The transverse-field Ising model on a 10-site fragment of the triangular lattice, at Γ = 4

With Pauli matrices on 10 sites, H = C − Γ Σ Xᵢ and C = Σ J ZᵢZⱼ over 15 bonds:
J = −1 on 1–2, 1–3, 2–3, 3–4, 3–5, 4–5, 4–6, 5–6, 5–7, 6–7, 6–8, 7–8, 8–9, 8–10, 9–10
Bound the lowest energy E₀.

Bounds are rounded outwards (lower ones down, upper ones up), and the values g(b) are rounded down before they are summed. Errors come from the printed bounds.

C is least, −15, in 2 configurations, such as all up. So −15 − 10×4 = −55 ≤ E₀ ≤ −40, the energy with every X = 1. Give each site half of its bonds' energy, of size at most ½Σ|J|. Xᵢ anticommutes with that, so E₀ ≥ −4×√(4² + 1²) − 2×√(4² + 1.5²) − 4×√(4² + 2²) ≥ −42.925.

No off-diagonal element is positive, so E₀ ≥ min Hψ/ψ over configurations, for any ψ > 0 (Barta). Take ψ = r^(C/2) with r = 0.876. If flipping site i raises C by 2bᵢ, then Hψ/ψ = Σ g(bᵢ) with g(b) = −b/2 − 4×0.876ᵇ, which is at least −4.356 at b = 4, −4.189 at 3, −4.07 at 2, −4.004 at 1, −4 at 0, −4.067 at −1, −4.213 at −2, −4.451 at −3, −4.793 at −4. The worst configuration at each value of C:
C | configurations | down spins of the worst | Hψ/ψ
−15 | 2 | {} | 4g(4) + 2g(3) + 4g(2) ≥ −42.082
−11 | 16 | {1} | 3g(4) + 2g(3) + 3g(2) + g(0) + g(−2) ≥ −41.869
−9 | 10 | {4} | g(4) + g(3) + 7g(2) + g(−3) ≥ −41.486
−7 | 52 | {3} | 2g(4) + g(3) + 3g(2) + g(1) + 2g(0) + g(−4) ≥ −41.908
−5 | 80 | {1,4} | g(4) + g(3) + 4g(2) + 2g(0) + g(−2) + g(−3) ≥ −41.489
−3 | 112 | {1,8} | g(4) + g(3) + 2g(2) + g(1) + 3g(0) + g(−2) + g(−4) ≥ −41.695
−1 | 212 | {1,2,4,5} | g(4) + 2g(2) + g(1) + 3g(0) + g(−1) + g(−2) + g(−4) ≥ −41.573
1 | 186 | {3,6} | 3g(2) + g(1) + 3g(0) + g(−1) + 2g(−4) ≥ −41.867
3 | 192 | {1,4,8} | g(2) + g(1) + 5g(0) + g(−2) + g(−3) + g(−4) ≥ −41.531
5 | 144 | {1,5,8} | g(1) + 5g(0) + g(−1) + g(−2) + 2g(−4) ≥ −41.87
7 | 18 | {1,2,4,5,8} | 4g(0) + 2g(−1) + 2g(−2) + 2g(−4) ≥ −42.146
So Barta's bound is E₀ ≥ −42.146.

The eigenvector certifies −41.11340 ≤ E₀ ≤ −41.11339. It has mean X ≈ 0.97, and weight ≈ 0.015 on the 2 minima of C. Optimized Barta and Rayleigh bounds, with sizes counted after symmetry, and errors from that upper end relative to the 1.11339 that it gains below −40:
  log ψ ∝ C (1 parameter): −42.110 (90%) and −41.102 (1.0%)
  a weight per bond (7 parameters): −41.823 (64%) and −41.103 (0.93%)
  + ZᵢZⱼ at distance 2 (12 parameters): −41.346 (21%) and −41.11296 (0.039%)
  + all ZᵢZⱼ (17 parameters): −41.212 (8.9%) and −41.11324 (0.013%)
  + any function of each bᵢ (22 parameters): −41.134 (1.9%) and −41.11338 (<0.01%)
Minimizing ⟨H⟩ subject only to ⟨O†O⟩ ≥ 0 needs no enumeration. It gives −41.145 (2.8%; 55 moments) with O spanned by 1 and single Paulis, −41.145 (2.8%; 123 moments) with bond ZZ too and −41.11353 (0.013%; 722 moments, 0.7 s) with all bond strings.

The two simple lower bounds at other fields, each retuned:
Γ | anticommutation ≥ | r | Barta ≥ | E₀ ≤
0.25 | −15.23 | 0.43 | −15.26 | −15.11
1 | −18.21 | 0.635 | −17.78 | −16.85
3 | −33.78 | 0.838 | −32.88 | −31.59
10 | −101.22 | 0.9499 | −100.81 | −100.39